A moment hierarchy for spins 3/2 on a Möbius ladder with 5 rungs

All 10 sites have spin s = 3/2. H = Σ J Sᵢ·Sⱼ over 15 bonds:
J = 1 on 1–2, 1–6, 1–10, 2–3, 2–7, 3–4, 3–8, 4–5, 4–9, 5–6, 5–10, 6–7, 7–8, 8–9, 9–10
It has 1,048,576 states and 20 site symmetries. Enclose its ground-state energy E₀.

Bounds are rounded outwards (lower ones down, upper ones up). Gaps and percentages come from the printed bounds.

Luttinger–Tisza. The matrix J has det(x − J) = (x + 3)(x − 3)(x² + x − 1)²(x² − x − 1)². Its lowest eigenvalue is −3, so J + μ ⪰ 0 for μ = 3. Then H + ½Σ μSᵢ² is a sum of squares, and E₀ ≥ −½Σ μ s(s+1) = −½(10×3×3.75) ≥ −56.250. With s² instead, unentangled states have ⟨H⟩ ≥ −33.750.

Or split H into solvable pieces and their symmetry images, and add up the minima. S(A) sums the spins on the sites A:
  0.5 S₁·S(2,6,10) ≥ −0.5×(3/2)×(9/2 + 1) = −4.125 [10 images]
Pairs in several pieces get their full J: 2×0.5 = 1 on 1–2, 1–6 (and pairs equivalent by symmetry). So E₀ ≥ −10×4.125 = −41.25. Luttinger–Tisza's optimum would make 0.5 S₁·S(2,6,10) ≈ −5.6, below its minimum.

From above, couple spins of sizes a and b to c (a ⊗ b → c), step by step. In a coupled state Sᵢ acts as gᵢS(A) (projection theorem), with g = 1 at first. Joining A to B adds the energy K times the product S(A)·S(B), where K = Σ J gᵢgⱼ over the bonds between them:
  Align S(1,5,7) to 9/2: g = 1/3.
  Align S(2,4,8) to 9/2: g = 1/3.
  S(1,5,7) with S₆, 9/2 ⊗ 3/2 → 3: product (12 − 24.75 − 3.75)/2 = −8.25, K = 3×1×(1/3) = 1, energy −8.25; g scales by (24.75 − 8.25)/12 = 11/8 and −3/8.
  S(1,5,6,7) with S₉, 3 ⊗ 3/2 → 9/2: product (24.75 − 12 − 3.75)/2 = 4.5, K = 0, energy 0; g scales by (12 + 4.5)/24.75 = 2/3 and 1/3.
  S(2,4,8) with S₃, 9/2 ⊗ 3/2 → 3: product (12 − 24.75 − 3.75)/2 = −8.25, K = 3×1×(1/3) = 1, energy −8.25; g scales by (24.75 − 8.25)/12 = 11/8 and −3/8.
  S(1,5,6,7,9) with S₁₀, 9/2 ⊗ 3/2 → 3: product (12 − 24.75 − 3.75)/2 = −8.25, K = 2×1×(11/36) + 1×(1/3) = 17/18, energy −187/24; g scales by (24.75 − 8.25)/12 = 11/8 and −3/8.
  S(1,5,6,7,9,10) with S(2,3,4,8), 3 ⊗ 3 → 0: product (0 − 12 − 12)/2 = −12, K = 4×1×(121/288)×(11/24) + 2×1×(11/24)×(11/24) = 2057/1728, energy −2057/144.
So E₀ ≤ −2×8.25 − 187/24 − 2057/144 = −5555/144, with S = 0.

Matrix-product states of spin 0 keeping 10, 30 and 100 multiplets (0.7 s) certify E₀ ≤ −39.882, −39.983 and −39.9845. From below, minimize ⟨H⟩ over moments that obey ⟨O†O⟩ ≥ 0 for O in a growing span of operators, and two commutator conditions that any ground state meets. Quadratics are Sᵢ·Sⱼ, Sᵢ×Sⱼ and the symmetric traceless tensors SᵢᵃSⱼᵇ (also with i = j). Gaps are relative to the best trial energy, −39.9845:
  the identity and the 10 spins, which is Luttinger–Tisza with the best μ (5 moments, <0.1 s): E₀ ≥ −56.250, gap 41%
  + quadratics on the 15 bonds (39 moments, <0.1 s): E₀ ≥ −40.388, gap 1.0%
  + quadratics on 35 pairs within distance 2 (75 moments, 0.1 s): E₀ ≥ −40.110, gap 0.31%
  + quadratics on all 45 pairs (76 moments, 0.1 s): E₀ ≥ −40.105, gap 0.30%
  + ⟨[H, Sᵢ·Sⱼ×Sₖ]⟩ = 0 (76 moments, <0.1 s): no gain at this precision
  + ⟨[O†, [H, O]]⟩ ≥ 0 (76 moments, 0.3 s): E₀ ≥ −40.053, gap 0.17%
  + Sᵢ(Sⱼ·Sₖ) and Sᵢ·Sⱼ×Sₖ on connected sites (370 moments, 0.7 s): E₀ ≥ −39.9939, gap 0.024%
So −3.99939 ≤ E₀/10 ≤ −3.99845. Entanglement gains at least −33.75 + 39.9845 = 6.2345, and the enclosure's width, 0.0094, is 0.15% of that.

The quadratics gain 16.145 in reaching −40.105. That bound falls to −41.296 (7% of the gain lost) without Sᵢ·Sⱼ, falls to −48.347 (51% of the gain lost) without Sᵢ×Sⱼ and falls to −40.108 (under 1% of the gain lost) without the tensors.

Uncertified mean ⟨Sᵢ·Sⱼ⟩ in the last relaxation (trial state in brackets):
  distance 1: −2.65 (−2.65) on 10 pairs like 1–2, −2.70 (−2.70) on 5 pairs like 1–6
  distance 2: 2.04 (2.04) on 10 pairs like 1–3, 2.15 (2.15) on 10 pairs like 1–5
  distance 3: −2.07 (−2.07) on 10 pairs like 1–4
The pieces' gap of 3.2% arises as the trial state's unrounded correlations give 0.5 S₁·S(2,6,10) ≈ −4.00 against −4.125.

With ⟨H⟩ at most the trial energy, quadratics and commutators certify that in any ground state ⟨Sᵢ·Sⱼ⟩, averaged over the 10 pairs like 1–2, is in [−2.68, −2.62], below the unentangled limit −2.25. Likewise S(S+1) ≤ 0.3, so the total spin is 0. As no loop is frustrated, Lieb–Mattis agrees.